Bottom of the lowest band, from local energies, in an orthorhombic lattice with space group Pnnn

A particle in the infinite continuum has H = −∇² + V, where

V = −C₁ − C₂ − 1.5 C₃
C₁ = sin x sin y
C₂ = sin x sin z
C₃ = cos x cos y cos z

The coordinates are the phases bᵢ·r of the cell's reciprocal basis, so ∇² = ∂x² + 1.5∂y² + 2∂z², with energies in units of ħ²b₁²/2m. Reciprocal vectors G = (h, j, l) have integer entries, and |G|² = h² + 1.5j² + 2l². Bound the least energy E₀, which is measured from V's mean.

Bounds and percentage ranges are rounded outwards (lower limits down, upper ones up). Percentages come from the printed numbers.

Term by term V ≥ −(1×1 + 1×1 + 1.5×1) = −3.5, and subdividing the cell proves V ≥ v = −2.01. To improve on E₀ ≥ −2.01, write H = (∇ + ∇S)†·(∇ + ∇S) + ε, with S real and periodic. Here ε = V + ∇²S − |∇S|² is the local energy of exp(−S). The first term is nonnegative and annihilates exp(−S), so min ε ≤ E₀ ≤ max ε (Barta).

Build S from C₁, C₂ and C₃. Each symmetrized wave C below has −∇²C = tC, so its coefficient in ∇Cᵢ·∇Cⱼ is that in CᵢCⱼ times (tᵢ + tⱼ − t)/2.

wave | t | size at most
C₁ | 2.5 | 1
C₂ | 3 | 1
C₃ | 4.5 | 1
C₄ = sin y sin z | 3.5 | 1
C₅ = cos 2x | 4 | 1
C₆ = cos 2y | 6 | 1
C₇ = cos 2x sin y sin z | 7.5 | 1
C₈ = cos 2z | 8 | 1
C₉ = cos 2x cos 2y | 10 | 1
C₁₀ = sin 2x sin 2y cos z | 12 | 1
C₁₁ = cos 2x cos 2z | 12 | 1
C₁₂ = sin 2x cos y sin 2z | 13.5 | 1
C₁₃ = cos 2y cos 2z | 14 | 1
C₁₄ = cos 2x cos 2y cos 2z | 18 | 1

C₁² = 1/4 − (1/4) C₅ − (1/4) C₆ + (1/4) C₉, so |∇C₁|² = 5/8 − (1/8) C₅ + (1/8) C₆ − (5/8) C₉
C₁C₂ = (1/2) C₄ − (1/2) C₇, so ∇C₁·∇C₂ = (1/2) C₄ + (1/2) C₇
C₁C₃ = (1/4) C₁₀, so ∇C₁·∇C₃ = −(5/8) C₁₀
C₂² = 1/4 − (1/4) C₅ − (1/4) C₈ + (1/4) C₁₁, so |∇C₂|² = 3/4 − (1/4) C₅ + (1/4) C₈ − (3/4) C₁₁
C₂C₃ = (1/4) C₁₂, so ∇C₂·∇C₃ = −(3/4) C₁₂
C₃² = 1/8 + (1/8) C₅ + (1/8) C₆ + (1/8) C₈ + (1/8) C₉ + (1/8) C₁₁ + (1/8) C₁₃ + (1/8) C₁₄, so |∇C₃|² = 9/16 + (5/16) C₅ + (3/16) C₆ + (1/16) C₈ − (1/16) C₉ − (3/16) C₁₁ − (5/16) C₁₃ − (9/16) C₁₄

For S = s₁C₁ + s₂C₂ + s₃C₃, ε has mean −0.625 s₁² − 0.75 s₂² − 0.5625 s₃², and its terms include C₁ times −1 − 2.5 s₁, C₂ times −1 − 3 s₂ and C₃ times −1.5 − 4.5 s₃.

The coefficients −0.4, −1/3 and −1/3 would make ∇²S cancel V. Tuned for a term-by-term estimate, S = −0.4 C₁ − 0.33 C₂ − 0.33 C₃ gives
ε = −0.24293125 − 0.01 C₂ − 0.015 C₃ − 0.132 C₄ + 0.01319375 C₅ − 0.04041875 C₆ − 0.132 C₇ − 0.03403125 C₈ + 0.10680625 C₉ + 0.165 C₁₀ + 0.10209375 C₁₁ + 0.16335 C₁₂ + 0.03403125 C₁₃ + 0.06125625 C₁₄.
The waves add up to at most 1.0092 in size, so E₀ ≥ −1.253.

Tuned for the true minimum, S = −0.32 C₁ − 0.27 C₂ − 0.25 C₃ gives
ε = −0.15383125 − 0.2 C₁ − 0.19 C₂ − 0.375 C₃ − 0.0864 C₄ + 0.01149375 C₅ − 0.02451875 C₆ − 0.0864 C₇ − 0.02213125 C₈ + 0.06790625 C₉ + 0.1 C₁₀ + 0.06639375 C₁₁ + 0.10125 C₁₂ + 0.01953125 C₁₃ + 0.03515625 C₁₄.
Subdivision proves −0.462 ≤ ε ≤ 0.40 everywhere.

Since min ε is concave in S, it can be maximized numerically, and then proved by subdivision. The listed waves join S in order of their terms' sizes in the last ε above. The shortfall is measured from the upper end of −0.2417 ≤ E₀ ≤ −0.2416, which Ritz's method and a Schur complement give in 563 fully symmetric functions (the ground state is positive, so it has that symmetry).

waves in S | rounded coefficients of C₁, C₂, C₃ | E₀ ≥ | relative shortfall | time
C₁, C₂ and C₃ | −0.33, −0.28, −0.26 | −0.457 | 89% | 0.1 s
+ C₁₀, C₁₂ | −0.33, −0.28, −0.26 | −0.452 | 87% | 0.3 s
+ C₄, C₇, C₉ | −0.37, −0.28, −0.28 | −0.385 | 59% | 0.8 s
+ C₅, C₆, C₈, C₁₁, C₁₃, C₁₄ | −0.38, −0.32, −0.31 | −0.280 | 16% | 0.5 s
+ 14 more from the previous row's ε | −0.39, −0.33, −0.32 | −0.253 | 4.7% | 0.8 s

Add one wave to C₁, C₂ and C₃ and optimize again, for six of the eleven others. C₄, C₇, C₉, C₁₀, C₁₁ and C₁₂ each remove little or none of the shortfall.

Second-order perturbation theory gives −1²×(1/4)/2.5 − 1²×(1/4)/3 − 1.5²×(1/8)/4.5 ≈ −0.24583, which is provably too low, by 1.7% to 1.8% of |E₀|.